One- and two-photon Jaynes–Cummings model: fourth level of a sector

A doublet (σz = ±1, σ₊ = σ₋† = |↑⟩⟨↓|) couples to an untruncated oscillator a. In units of a's quantum,
H = a†a + 1.5σz + 0.6(a²σ₊ + a†²σ₋) + 0.6(aσ₊ + a†σ₋).
Enclose the fourth-lowest eigenvalue E among the states that H connects to |1,↓⟩ (one quantum).

Bounds are rounded outwards (lower ones down, upper ones up). Gaps come from the printed numbers.

a²σ₊ annihilates |1,↓⟩, and aσ₊ and a†²σ₋ alternately generate |1,↓⟩, |0,↑⟩, |2,↓⟩, |1,↑⟩, |3,↓⟩, …. In this chain d(n) = ⟨n|H|n⟩ and β(n) = ⟨n−1|H|n⟩², counting sites from 0.
|j+1,↓⟩: d(2j) = (j+1) − 1.5 = j − 0.5, β(2j) = 0.36j(j+1).
|j,↑⟩: d(2j+1) = j + 1.5, β(2j+1) = 0.36(j+1).
Thus d = −0.5, 1.5, 0.5, 2.5, 1.5, 3.5, 2.5, 4.5, … and β = 0, 0.36, 0.72, 0.72, 2.16, 1.08, 4.32, 1.44, ….

For any weight q > 0, a link can lower the energy by at most qψ(n)² + (β/q)ψ(n−1)², by a completed square. So H ≥ diag R, with R(n) = d(n) − q(n) − β(n+1)/q(n+1) and q(0) = 0. For the tail, q(2j) = 0.5(j+1) and q(2j+1) = 0.25(j+1) give, for n ≥ 1,
R(2j) = j − 0.5 − 0.5(j+1) − 1.44 = 0.5j − 2.44,
R(2j+1) = j + 1.5 − 0.25(j+1) − 0.72(j+1) = 0.03j + 0.53.
Beyond site 18, R(n) ≥ R(19) = 0.8 ≥ x = 0.5, so there the pivots of H − x, eliminated inwards by p(n) = d(n) − x − β(n+1)/p(n+1), are at least q(n). From q(19) = 2.5, rounding down:
p(18): 8 − 3.6/2.5 → 6.56
p(17): 9 − 32.4/6.56 → 4.06
p(16): 7 − 3.24/4.06 → 6.201
p(15): 8 − 25.92/6.201 → 3.82
p(14): 6 − 2.88/3.82 → 5.246
p(13): 7 − 20.16/5.246 → 3.157
p(12): 5 − 2.52/3.157 → 4.201
p(11): 6 − 15.12/4.201 → 2.4
p(10): 4 − 2.16/2.4 → 3.1
p(9): 5 − 10.8/3.1 → 1.516
p(8): 3 − 1.8/1.516 → 1.812
p(7): 4 − 7.2/1.812 → 0.026
p(6): 2 − 1.44/0.026 → −53.385
p(5): 3 + 4.32/53.385 → 3.08
p(4): 1 − 1.08/3.08 → 0.649
p(3): 2 − 2.16/0.649 → −1.329
p(2): 0 + 0.72/1.329 → 0.541
p(1): 1 − 0.72/0.541 → −0.331
p(0): −1 + 0.36/0.331 → 0.087
With three negative pivots, Sylvester's law of inertia allows at most three levels below x, so E ≥ 0.5.

Cutting the chain after site 18 can only raise each level (Ritz). At x = 0.503, rounding up:
p(18): 7.997 → 7.997
p(17): 8.997 − 32.4/7.997 → 4.946
p(16): 6.997 − 3.24/4.946 → 6.342
p(15): 7.997 − 25.92/6.342 → 3.91
p(14): 5.997 − 2.88/3.91 → 5.261
p(13): 6.997 − 20.16/5.261 → 3.166
p(12): 4.997 − 2.52/3.166 → 4.202
p(11): 5.997 − 15.12/4.202 → 2.399
p(10): 3.997 − 2.16/2.399 → 3.097
p(9): 4.997 − 10.8/3.097 → 1.51
p(8): 2.997 − 1.8/1.51 → 1.805
p(7): 3.997 − 7.2/1.805 → 0.009
p(6): 1.997 − 1.44/0.009 → −158.003
p(5): 2.997 + 4.32/158.003 → 3.025
p(4): 0.997 − 1.08/3.025 → 0.64
p(3): 1.997 − 2.16/0.64 → −1.378
p(2): −0.003 + 0.72/1.378 → 0.52
p(1): 0.997 − 0.72/0.52 → −0.387
p(0): −1.003 + 0.36/0.387 → −0.072
Four are negative, so E < 0.503.

Likewise, with more digits and enough sites to converge, for levels 1 to 5:
level | uncoupled | lower | upper
1 | −0.5 | −0.7483 | −0.7482
2 | 0.5 | −0.3265 | −0.3264
3 | 1.5 | 0.0910 | 0.0911
4 | 1.5 | 0.5016 | 0.5017
5 | 2.5 | 0.9054 | 0.9055
Levels 4 and 5 stay at least 0.403 apart.

Levels 3 to 5 have the mean spacing D ≈ 0.407. Each row is a separate certificate, whose pivots keep more digits than the worked ones.
last site kept | lower (pivots) | upper (chain cut there) | gap/D | time
3 | −1.44 (tail) | 2.90 | 11 | 4 ms
6 | −0.44 (tail) | 1.21 | 4.1 | 4 ms
10 | 0.39 | 0.60 | 0.52 | 4 ms
14 | 0.492 | 0.506 | 0.034 | 4 ms
19 | 0.501531 | 0.501631 | 2.5e-4 | 5 ms
24 | 0.501601818 | 0.501601854 | 8.8e-8 | 4 ms
(tail): set by the least R further out.

The uncertified eigenvector's largest weights are 19% on |3,↓⟩, 16% on |5,↓⟩ and 14% on |6,↓⟩, with ⟨a†a⟩ ≈ 3.88 and ⟨σz⟩ ≈ −0.293.